Choosing operators to bound an observable: the out-of-plane π electrons of the radical [CH2]B=O with its B–O bond stretched to 1.40 Å

The radical CH₂BO (SMILES [CH2]B=O), with its B–O bond stretched from 1.20 to 1.40 Å. Bond lengths in Å: C–B 1.49. We keep 3 electrons in 3 localized ROHF/cc-pVDZ orbitals of the doublet, and freeze the other 18. Filled in the mean field: 1 = π(B–O). Half filled: 2 = p(C). Empty: 3 = π*(C–B–O).

Let a_p and b_p remove an up and a down electron from orbital p, and E_pq = a_p†a_q + b_p†b_q. Then H = Σ h_pq E_pq + ½ Σ (pq|rs) (E_pq E_rs − δ_qr E_ps) is defined by these rounded integrals, with h_pq = h_qp and (pq|rs) = (qp|rs) = (rs|pq). Any others are set to zero. That can drop small repulsion integrals. With that and the rounding, this H is only a model of the active space. Energies are in millihartree.
h11 = −1282, h22 = −876, h33 = −754, h12 = 36, h13 = −87, h23 = 100
(11|11) = 618, (11|22) = 224, (11|33) = 402, (22|22) = 501, (22|33) = 335, (33|33) = 447
(12|12) = 23, (13|13) = 90, (23|23) = 56
(11|12) = −74, (11|13) = 118, (11|23) = −69, (22|12) = 38, (22|13) = −22, (22|23) = 81, (33|13) = −20, (33|23) = −34
(12|13) = −39, (12|23) = 16, (13|23) = −4

E₀ is the lowest energy of this finite-basis H for 3 electrons with total spin 1/2. ⟨H⟩ is linear in the moments γ_pq = ⟨E_pq⟩ and Γ(pq|rs) = ⟨E_pq E_rs⟩ − δ_qr γ_ps, the spin-free one- and two-electron reduced density matrices (RDMs). As H is real, we can take the state to be real, with γ_pq = γ_qp and Γ(pq|rs) = Γ(rs|pq) = Γ(qp|sr). Minimizing ⟨H⟩ over all values of the moments that meet a chosen set of necessary conditions is a semidefinite program, and gives a lower bound (the variational 2-RDM method, or bootstrap).

Our operators are the excitations E_pq, the triplet excitations M_pq = √6 b_p†a_q, the singlet pairs S_pq = b_q a_p + b_p a_q, the triplet pairs T_pq = √6 a_q a_p, the hole pairs S† and T†, and c_p = √2 a_p and c†. The square roots only clear fractions. Averaging a state over all directions of its spin leaves γ and Γ unchanged, so we always do so, for trial states too. Then γ and Γ determine the averages of our operators' products. Normal ordering gives
⟨M_pq†M_rs⟩ = 3δ_pr γ_qs − Γ(qp|rs) − 2Γ(qs|rp)
⟨S_pq†S_rs⟩ = Γ(pr|qs) + Γ(ps|qr)
⟨T_pq†T_rs⟩ = Γ(pr|qs) − Γ(ps|qr)
For holes, add 2δ_pq w_rs + 2δ_rs w_pq − δ_ps w_rq − δ_rq w_ps to each Γ(pq|rs), where w = δ − γ.

The N-representability conditions that we impose are:
- Sum rules, two for the number of electrons and one for the total spin: Σ γ_pp = 3, Σ_r Γ(pq|rr) = 2γ_pq and Σ Γ(pq|qp) = 0.
- Box bounds: 0 ≤ γ_pp ≤ 2, 0 ≤ Γ(pp|qq) ≤ 4, and any other γ is within ±1 and Γ within ±2.
- ⟨A†A⟩ ≥ 0 for each single operator A above.
- The square O†O has ⟨O†O⟩ ≥ 0 for every real combination O of the operators in a chosen basis, so that their moment matrix ⟨A†B⟩ is positive semidefinite. It has a block for each type of operator, and the constant 1 counts as type E. Complete blocks give the P (S, T), Q (S†, T†) and G (E, M) conditions.

This H is small enough to diagonalize, so we do that first. To make a trial state, we take the main kets of the exact lowest state, and optimize and round their amplitudes. This trial state, which we don't normalize, gives an upper bound. In its kets, pq creates the singlet pair a_p†b_q† + a_q†b_p†, pp creates a_p†b_p†, and a lone p creates a_p†.
ψ = 50|11 2⟩ − 5|33 2⟩ − 4|22 1⟩ − 3|22 3⟩ + 3|23 1⟩
Its energy is U ≈ −2409.888, and its correlation energy, counted from its first ket, is 12.9. The orbitals hold 1.96, 1.01 and 0.03 electrons. By the gap we mean U minus the lower bound, and by a gain or loss a rise or fall of the lower bound. We also solve with complete blocks beforehand, and use that bound and E₀ to judge our progress and decide when to stop.

We want to bound X = Γ(13|13) in the lowest state with this number and spin. It is twice the amplitude for moving a pair between orbitals 1 and 3, and is −0.195 in ψ. That lowest state has ⟨H⟩ ≤ U, so we add that to the conditions, and find the least and the greatest X that they allow. We start from an empty basis, and add 10 operators by a greedy search for the energy's bound. That gives this basis:
Complete blocks: S†
Block S: all but S11 and S13

We first find the interval that complete blocks allow, so that we can stop if ours gets nearly as narrow. At each step we look for single operators or groups of up to three that would rule out the solution at either end, and shortlist them by cheap estimates that use ψ. We try each candidate by solving for both ends again, and keep the one that narrows the interval most per operator. Those that we show or work through are picked afterwards: the winner, the best for each end and for the energy, and a sample that favours the better ones. We give each with the lowest eigenvalue that its block would have at each end's solution, and with what it would gain for the energy's own lower bound. The ends are rounded outwards, and their rises and falls follow from the rounded ends. Choices are made before rounding, and ties or very near ties are broken arbitrarily. Gains, losses and computed bounds follow from the rounded gaps, so a very small gain or loss shows as zero. Moments, matrix entries, weights and other diagnostics are each rounded from unrounded values, so they can disagree in the last digits, or show as zero when small. Numbers are computed in floating point unless they are called proved. Proved bounds are also rounded outwards, and the proof rounds U up. By the minimizer we mean the optimal moments, taken near their analytic centre if they aren't unique.

Step 1. Now −0.658 ≤ X ≤ 0.093, and the gap is 16.51. We try 10 candidates, and show 6.
The solution with the greatest X has Γ(13|33) = −0.76 (0.01 in ψ; coefficient −40 in ⟨H⟩, counting every term with this moment), Γ(11|33) = 0.05, Γ(13|31) = −0.05 and Γ(33|33) = 0.00. For O = S13 + S33,
⟨O†O⟩ = [Γ(11|33) + Γ(13|31)] + 2Γ(33|33) + 4Γ(13|33) = 0.00 + 0.00 − 3.04 = −3.04, against 0.07 in ψ.
add | eigenvalue at the least X | at the greatest | rise of the least X | fall of the greatest | gain for the energy
E11, E13, E33 | −0.25 | −0.85 | 0.035 | 0.185 | 4.81
E21, E23 | −0.32 | −0.67 | 0.118 | 0.196 | 8.83
M13, M31 | −0.28 | 0.13 | 0.102 | 0.000 | 0.07
M13, M33 | −0.089 | −2.1 | 0.001 | 0.181 | 3.39
S11 | −0.48 | −0.064 | 0.204 | 0.037 | 7.21
S13 | −0.49 | −1.5 | 0.095 | 0.192 | 7.37
We keep S13, which takes a singlet pair from π(B–O) and π*(C–B–O).

Step 2. Now −0.563 ≤ X ≤ −0.099, and the gap is 9.14. We try 8 candidates.
The solution with the greatest X has γ11 = 1.976 (1.960 in ψ). For A = T12† and B = T23†,
⟨A†A⟩ = 6 − 3γ11 − 3γ22 + Γ(11|22) − Γ(12|21) = 0.004
⟨A†B⟩ = 3γ13 + Γ(12|23) − Γ(13|22) = −0.197, ⟨B†B⟩ = 6 − 3γ22 − 3γ33 + Γ(22|33) − Γ(23|32) = 2.96
So O = A + 0.07B has ⟨O†O⟩ = −0.0091, against 0.029 in ψ.
add | at the least | at the greatest | rise | fall | energy
E13, E21, E23 | −0.11 | −0.015 | 0.059 | 0.016 | 2.34
E21, E23 | −0.10 | −0.013 | 0.052 | 0.010 | 1.90
M11, M13 | −0.17 | −0.014 | 0.078 | 0.002 | 1.74
M11, M21, M31 | −0.27 | −0.023 | 0.116 | 0.003 | 2.87
M13, M31 | −0.21 | 0.019 | 0.124 | 0.000 | 1.68
M13, M31, M33 | −0.30 | 0.015 | 0.159 | 0.000 | 2.65
S11 | −0.43 | −0.024 | 0.248 | 0.037 | 7.14
T12†, T23† | −0.14 | −0.0093 | 0.045 | 0.007 | 1.47
We keep S11, which takes a singlet pair from π(B–O).

Step 3. Now −0.315 ≤ X ≤ −0.136, and the gap is 1.999. We try 9 candidates, and show 8.
The solution with the greatest X has Γ(11|11) = 1.971 (1.947 in ψ). For A = M11, B = M21 and C = M31,
⟨A†A⟩ = 3γ11 − 3Γ(11|11) = 0.0168
⟨A†B⟩ = −3Γ(11|12) = −0.231, ⟨B†B⟩ = 3γ11 − 2Γ(11|22) − Γ(12|21) = 2.96
⟨A†C⟩ = −3Γ(11|13) = 0.17, ⟨B†C⟩ = −2Γ(11|23) − Γ(12|31) = 0.02, ⟨C†C⟩ = 3γ11 − 2Γ(11|33) − Γ(13|31) = 5.92
So O = A + 0.08B − 0.03C has ⟨O†O⟩ = −0.0062, against 0.016 in ψ.
add | at the least | at the greatest | rise | fall | energy
E21, E23, E33 | 0.0008 | −0.00025 | 0.000 | 0.000 | 0.000
M11, M12, M21 | 0.0059 | −0.0023 | 0.000 | 0.000 | 0.001
M11, M21 | 0.0059 | −0.0011 | 0.000 | 0.000 | 0.000
M11, M21, M31 | −0.0091 | −0.0061 | 0.007 | 0.001 | 0.267
M13, M22, M31 | −0.0093 | 0.0075 | 0.005 | 0.000 | 0.001
T12, T13 | −0.00072 | 0.0030 | 0.001 | 0.000 | 0.004
T12, T13, T23 | −0.0010 | −0.000085 | 0.001 | 0.000 | 0.062
T12†, T13†, T23† | −0.0011 | −0.00014 | 0.001 | 0.000 | 0.062
We keep M11, M21 and M31.

Step 4. Now −0.308 ≤ X ≤ −0.137, and the gap is 1.732. We try 11 candidates, and show 7.
The solution with the least X has Γ(13|13) = −0.31 (−0.19 in ψ; coefficient 90 in ⟨H⟩). For A = M13, B = M23, C = M31 and D = M22,
⟨A†A⟩ = 3γ33 − 2Γ(11|33) − Γ(13|31) = 0.1591
⟨A†B⟩ = −2Γ(12|33) − Γ(13|32) = 0.006, ⟨B†B⟩ = 3γ33 − 2Γ(22|33) − Γ(23|32) = 0.07
⟨A†C⟩ = −3Γ(13|13) = 0.921, ⟨B†C⟩ = −3Γ(13|23) = 0.14, ⟨C†C⟩ = 3γ11 − 2Γ(11|33) − Γ(13|31) = 5.77
⟨A†D⟩ = −2Γ(12|23) − Γ(13|22) = 0.300, ⟨B†D⟩ = 3γ23 − 3Γ(22|23) = 0.01, ⟨C†D⟩ = −2Γ(12|23) − Γ(13|22) = 0.30, ⟨D†D⟩ = 3γ22 − 3Γ(22|22) = 2.96
So O = A + 0.2B − 0.16C − 0.1D has ⟨O†O⟩ = −0.013, against 0.040 in ψ.
add | at the least | at the greatest | rise | fall | energy
M12, M13, M22 | −0.020 | −0.0087 | 0.044 | 0.020 | 1.080
M12, M22 | −0.00030 | −0.0058 | 0.001 | 0.002 | 0.054
M12, M22, M32 | −0.00054 | −0.0076 | 0.001 | 0.004 | 0.075
M13 | −0.00023 | −0.000001 | 0.001 | 0.000 | 0.003
M13, M22 | −0.018 | −0.0043 | 0.027 | 0.008 | 0.629
M13, M22, M23 | −0.020 | −0.0045 | 0.043 | 0.012 | 0.879
M23 | −0.00015 | −0.00054 | 0.001 | 0.000 | 0.010
We keep M12, M13 and M22.

Step 5. Now −0.2640 ≤ X ≤ −0.1574, and the gap is 0.652. We try 7 candidates.
The solution with the least X has Γ(13|31) = 0.003 (−0.004 in ψ; coefficient 90 in ⟨H⟩) and Γ(11|33) = 0.003 (0.007 in ψ). For A = T13, B = T23 and C = T12,
⟨A†A⟩ = Γ(11|33) − Γ(13|31) = 0
⟨A†B⟩ = Γ(12|33) − Γ(13|32) = −0.0026, ⟨B†B⟩ = Γ(22|33) − Γ(23|32) = 0.06
⟨A†C⟩ = Γ(11|23) − Γ(12|31) = −0.037, ⟨B†C⟩ = Γ(12|23) − Γ(13|22) = −0.03, ⟨C†C⟩ = Γ(11|22) − Γ(12|21) = 2.94
So O = A + 0.05B + 0.01C has ⟨O†O⟩ = −0.00059, against 0.012 in ψ.
add | at the least | at the greatest | rise | fall | energy
M23 | −0.0055 | −0.0010 | 0.0102 | 0.0016 | 0.097
M23, M32 | −0.010 | −0.0011 | 0.0103 | 0.0020 | 0.099
M23, M33 | −0.0089 | −0.0010 | 0.0112 | 0.0016 | 0.106
M32 | −0.0037 | −0.000048 | 0.0045 | 0.0000 | 0.021
M33 | −0.0048 | −0.000030 | 0.0034 | 0.0001 | 0.026
T12, T13 | −0.00046 | 0.0058 | 0.0002 | 0.0000 | 0.000
T12, T13, T23 | −0.00061 | 0.0028 | 0.0002 | 0.0000 | 0.000
We keep M23, which moves an electron from π*(C–B–O) to p(C) and flips its spin.

We have added 9 operators. We stop here, because little is left to gain in this way. A greedy search for the energy's bound, in which we allow larger groups, would have added M12, M13, M21, M22, M23, M31, M33, S11 and S13 instead.
basis | least X | greatest X | energy's gap
chosen for X | −0.254 | −0.159 | 0.555
chosen for the energy | −0.253 | −0.158 | 0.551
complete | −0.252 | −0.159 | 0.534

For a proof, we bound H + fX from below with our basis, where 1/|f| is about the multiplier of the energy condition at each end. The certificates, rounded to rational numbers and verified in exact arithmetic, prove that in every state with this number and spin:
⟨H⟩ + 24X ≥ −2415.978, so ⟨H⟩ ≤ −2409.888 gives X ≥ −0.254.
⟨H⟩ − 22X ≥ −2406.391, so ⟨H⟩ ≤ −2409.888 gives X ≤ −0.158.
So we have proved −0.254 ≤ X ≤ −0.158 in the lowest state of this H with this number and spin. The exact state from our earlier diagonalization has X ≈ −0.197.